H₅⁴⁺ as a centred square: a lower bound from the local energy, built term by term

An electron moves around these fixed nuclei, with positions (x, y, z) in bohr:
  1: charge 1 at (0, 0, 0)
  2: charge 1 at (1.2, 0, 0)
  3: charge 1 at (0, 1.2, 0)
  4: charge 1 at (−1.2, 0, 0)
  5: charge 1 at (0, −1.2, 0)
E is the ground-state energy. In atomic units, without the constant repulsion between the nuclei, H = −∇²/2 + V, where V is the sum over the nuclei of −(charge)/(distance from the nucleus). Write Δ for ∇².
A variational calculation with many Gaussians gives E ≈ −3.5889 (computed). The task is to prove a lower bound without a basis set.

Terms that are alike share a coefficient, and are written as sums:
  Σ is over all the nuclei
  Σ_A is over nucleus 1
  Σ_B is over nuclei 2, 3, 4 and 5
  Σ_K is over the pairs (1, 2), (1, 3), (1, 4) and (1, 5), 1.2 apart
  Σ_L is over the pairs (2, 3), (2, 5), (3, 4) and (4, 5), 1.7 apart
Inside a sum, a is the electron's distance from the first nucleus and b from the second. So |∇a| = 1 and Δa = 2/a, and c = ∇a·∇b is the cosine of the angle between the directions to the two nuclei. Also r² = x² + y² + z².

The local energy of φ = exp(−S) is
  W = Hφ/φ = V + ΔS/2 − |∇S|²/2.
For any state ψ, integration by parts gives ⟨ψ|H − W|ψ⟩ = ∫|∇ψ − ψ∇φ/φ|²/2 ≥ 0, so E ≥ inf W (Barta's inequality). Here S must be finite inside the region. It may have cusps, but no kink across a surface, which would add a delta function to W. W is concave in the coefficients of S, so optimizing them is a convex problem with one constraint for each configuration, and only a few constraints are active. Adding a multiple of f to S changes W at the rate Δf/2 − ∇S·∇f. It can raise the best bound by at most its coefficient times the sum of these rates, weighted by the active constraints' Lagrange multipliers. Limits are for ε → 0⁺. Where W diverges, the constraint is that its leading coefficient is not negative, and the rates are those of that coefficient. The rates use the printed coefficients. Multipliers and optimized values are only computed. The multipliers add up to 1, apart from those where W diverges, and negligible ones are left out. “Proved” means that W ≥ the bound was verified for all configurations by interval arithmetic on boxes, with 1/r as a coordinate far away, and with each pole bounded through its coefficient. Proved bounds are rounded down, and the gaps and their percentages come from the bounds and E as printed.

Start with S = α Σ_A(a) + β Σ_B(a), a product of orbitals on all the nuclei. W's poles at the nuclei must not be negative, so α ≥ 1 and β ≥ 1. But far away all the ∇a are parallel, so |∇S|² tends to at least 25, and the best bound is only −25/2. S needs each cusp only near its own nucleus.

Each new term comes from a scan of simple ones, with additive constants sized from the variational calculation. Every candidate in turn is added, with all the coefficients roughly optimized, and one is picked by how close its bound comes to the computed E, with a penalty for a long formula. The other candidates shown are sampled afterwards, favouring those that gain, but leaving out any that beat it or nearly tie. Pairs of the candidates shown are tried too, though some may be skipped. A pair is kept only if it looks clearly better than those tried that include the term picked and have no tiny coefficient. The search also tries dropping a term that it added earlier, or changing any additive constant in it. These tries are reported only when they are adopted.

Round 1. About 120 candidates are tried for a term γf, including these:
  f = Σ_B(1/(0.2 + a²)), Δf = Σ_B(8a²/(0.2 + a²)³ − 6/(0.2 + a²)²).
  f = ln(Σ(exp(−0.8a))), for which, with m for the sum, ∇m = Σ((−0.8 exp(−0.8a))∇a), Δm = Σ((0.64 − 1.6/a) exp(−0.8a)) and Δf = Δm/m − |∇m|²/m².
  f = ln(2 Σ_A(exp(−0.5a)) + Σ_B(exp(−0.5a))).
  f = ln(2 Σ_A(exp(−1.2a)) + Σ_B(exp(−1.2a))).
With all the coefficients optimized again:
  f | best γ | bound
  Σ_B(1/(0.2 + a²)) | no gain (meaning under about 1% of what is left to gain)
  ln(Σ(exp(−0.8a))) | −2.6 | −3.79
  ln(2 Σ_A(exp(−0.5a)) + Σ_B(exp(−0.5a))) | −8.2 | −3.81
  ln(2 Σ_A(exp(−1.2a)) + Σ_B(exp(−1.2a))) | −1.3 | −3.67
Keep ln(2 Σ_A(exp(−1.2a)) + Σ_B(exp(−1.2a))), so that S = α Σ_A(a) + β Σ_B(a) + γ ln(2 Σ_A(exp(−1.2a)) + Σ_B(exp(−1.2a))).
With γ = −1.27, β = 0.2 and α = −0.02, E ≥ −3.677 is proved, which leaves a gap of 0.088 to the computed E.
At the optimum, the active constraints are:
  (1) (0, 0, 0.57), 0.57 from nucleus 1: multiplier 0.83
  (2) (0, 1.47, 0), 0.27 from nucleus 3: multiplier 0.17

Round 2. About 100 candidates are tried for a term δf, including these:
  f = ln(Σ(1/(3 + a²))), for which, with m for the sum, ∇m = Σ((−2a/(3 + a²)²)∇a), Δm = Σ(8a²/(3 + a²)³ − 6/(3 + a²)²) and Δf = Δm/m − |∇m|²/m².
  f = 1/Σ(1/(0.5 + a)), for which, with m for the sum, ∇m = Σ((−1/(0.5 + a)²)∇a), Δm = Σ(2/(0.5 + a)³ − 2/(a(0.5 + a)²)) and Δf = 2|∇m|²/m³ − Δm/m².
  f = z²/√(0.2 + r²), Δf = −7z²/((0.2 + r²)√(0.2 + r²)) + 3r²z²/((0.2 + r²)²√(0.2 + r²)) + 2/√(0.2 + r²).
  f = x²y²/(2 + r²)², Δf = 2x²/(2 + r²)² + 2y²/(2 + r²)² − 44x²y²/(2 + r²)³ + 24r²x²y²/(2 + r²)⁴.
  f = Σ_L(ab/(a + b)), Δf = Σ_L(2a/(b(a + b)) + 2b/(a(a + b)) + 2c/(a + b) − 2a(2 + c)/(a + b)² − 2b(2 + c)/(a + b)² + 4ab(1 + c)/(a + b)³).
  f = z²/√(1 + r²), Δf = −7z²/((1 + r²)√(1 + r²)) + 3r²z²/((1 + r²)²√(1 + r²)) + 2/√(1 + r²).
  f = Σ_B(√(2 + a²)), Δf = Σ_B(3/√(2 + a²) − a²/((2 + a²)√(2 + a²))).
With all the coefficients optimized again:
  f | rates at (1), (2) | weighted sum | best δ | bound
  ln(Σ(1/(3 + a²))) | −0.088, 0.33 | −0.017 | −0.25 | −3.671
  1/Σ(1/(0.5 + a)) | −0.046, 0.11 | −0.019 | −0.31 | −3.671
  z²/√(0.2 + r²) | −2.4, 0.65 | −1.9 | −0.018 | −3.655
  x²y²/(2 + r²)² | 0, 0.12 | 0.020 | 0.36 | −3.668
  Σ_L(ab/(a + b)) | −0.36, 0.30 | −0.25 | −0.083 | −3.656
  z²/√(1 + r²) | −1.1, 0.56 | −0.82 | −0.029 | −3.661
  Σ_B(√(2 + a²)) | 0.89, −2.6 | 0.30 | 0.17 | −3.626
Keep Σ_B(√(2 + a²)), so that S = α Σ_A(a) + β Σ_B(a) + γ ln(2 Σ_A(exp(−1.2a)) + Σ_B(exp(−1.2a))) + δ Σ_B(√(2 + a²)).
With δ = 0.17, γ = −1.4, β = 0.07 and α = −0.108, E ≥ −3.628 is proved, which leaves a gap of 0.039.
At the optimum, the active constraints are:
  (1) (0.32, 0.32, 0.32), 0.55 from nucleus 1: multiplier 0.74
  (2) (1.46, 0, 0), 0.26 from nucleus 2: multiplier 0.13
  (3) (2.4, 0, 0), 1.2 from nucleus 2: multiplier 0.13

Round 3. About 80 candidates are tried for a term ηf, including these:
  f = Σ_A(ln(2 + a²)), Δf = Σ_A(6/(2 + a²) − 4a²/(2 + a²)²).
  f = Σ_K(ab/(0.3 + a + b)), Δf = Σ_K(2a/(b(0.3 + a + b)) + 2b/(a(0.3 + a + b)) + 2c/(0.3 + a + b) − 2a(2 + c)/(0.3 + a + b)² − 2b(2 + c)/(0.3 + a + b)² + 4ab(1 + c)/(0.3 + a + b)³).
  f = Σ_B(1/(2 + a²)), Δf = Σ_B(8a²/(2 + a²)³ − 6/(2 + a²)²).
  f = Σ_K(a/(a + b)), Δf = Σ_K(2/(a(a + b)) − 2(2 + c)/(a + b)² − 2a/(b(a + b)²) + 4a(1 + c)/(a + b)³).
  f = Σ_K(ln(2 + (a − b)²)), Δf = Σ_K(4(a − b)/(a(2 + (a − b)²)) − 4(a − b)/(b(2 + (a − b)²)) + 4(1 − c)/(2 + (a − b)²) + 8(a − b)²(c − 1)/(2 + (a − b)²)²).
With all the coefficients optimized again:
  f | rates at (1), (2), (3) | weighted sum | best η | bound
  Σ_A(ln(2 + a²)) | 0.62, −1.0, −1.3 | 0.16 | 0.17 | −3.616
  Σ_K(ab/(0.3 + a + b)) | 0.52, −1.4, −3.8 | −0.29 | −0.031 | −3.618
  Σ_B(1/(2 + a²)) | −0.21, 0.11, 0.71 | −0.049 | no gain
  Σ_K(a/(a + b)) | −0.063, −0.84, −0.0016 | −0.16 | −0.043 | −3.622
  Σ_K(ln(2 + (a − b)²)) | 1.0, −1.8, −0.090 | 0.49 | 0.057 | −3.612
Keep Σ_K(ln(2 + (a − b)²)), so that S = α Σ_A(a) + β Σ_B(a) + γ ln(2 Σ_A(exp(−1.2a)) + Σ_B(exp(−1.2a))) + δ Σ_B(√(2 + a²)) + η Σ_K(ln(2 + (a − b)²)).
With η = 0.06, δ = 0.18, γ = −1.57, β = −0.006 and α = −0.056, E ≥ −3.613 is proved, which leaves a gap of 0.024.
At the optimum, the active constraints are:
  (1) (0, 0, 0.54), 0.54 from nucleus 1: multiplier 0.7
  (2) (1.6, 1.6, 0), 1.6 from nuclei 2 and 3: multiplier 0.15
  (3) (0.83, 0, 0), 0.37 from nucleus 2: multiplier 0.1
  (4) (0, 1.32, 0), 0.12 from nucleus 3: multiplier 0.05

Round 4. About 70 candidates are tried for a term ζf, including these:
  f = Σ_K(a/(a + b)).
  f = Σ_B(1/(2 + a²)).
  f = Σ_A(ln(2 + a²)).
  f = Σ_L(ln(0.2 + ab)), Δf = Σ_L(2a/(b(0.2 + ab)) + 2b/(a(0.2 + ab)) + 2c/(0.2 + ab) − a²/(0.2 + ab)² − b²/(0.2 + ab)² − 2abc/(0.2 + ab)²).
With all the coefficients optimized again:
  f | rates at (1), (2), (3), (4) | weighted sum | best ζ | bound
  Σ_K(a/(a + b)) | −0.17, −0.089, −1.6, −3.6 | −0.47 | −0.039 | −3.5969
  Σ_B(1/(2 + a²)) | 0.12, 0.68, −0.63, −0.083 | 0.12 | 0.061 | −3.6084
  Σ_A(ln(2 + a²)) | 0.52, −1.2, 0.55, −0.93 | 0.19 | 0.12 | −3.5986
  Σ_L(ln(0.2 + ab)) | −0.91, −5.9, 8.6, 33 | 0.99 | 0.0031 | −3.6109
Keep Σ_K(a/(a + b)), so that S = α Σ_A(a) + β Σ_B(a) + γ ln(2 Σ_A(exp(−1.2a)) + Σ_B(exp(−1.2a))) + δ Σ_B(√(2 + a²)) + η Σ_K(ln(2 + (a − b)²)) + ζ Σ_K(a/(a + b)).
With ζ = −0.039, η = 0.047, δ = 0.184, γ = −1.557, β = −0.0205 and α = −0.006, E ≥ −3.5971 is proved, which leaves a gap of 0.0082.

So far, S = −0.006 Σ_A(a) − 0.0205 Σ_B(a) − 1.557 ln(2 Σ_A(exp(−1.2a)) + Σ_B(exp(−1.2a))) + 0.184 Σ_B(√(2 + a²)) + 0.047 Σ_K(ln(2 + (a − b)²)) − 0.039 Σ_K(a/(a + b))
gives E ≥ −3.5971. The gap is 0.23% of the binding energy, −E.

The search went further. Those steps are left out, as each gained little or was not proved, but they did lead to a better bound. The best one proved is E ≥ −3.5964, which leaves a gap of 0.0075, and comes from
  S = −0.0502 Σ_A(a) − 0.0105 Σ_B(a) − 1.55 ln(2 Σ_A(exp(−1.2a)) + Σ_B(exp(−1.2a))) + 0.179 Σ_B(√(2 + a²)) + 0.046 Σ_K(ln(2 + (a − b)²)) − 0.025 Σ_K(a/(a + b)) + 0.04 ln(2 + r²).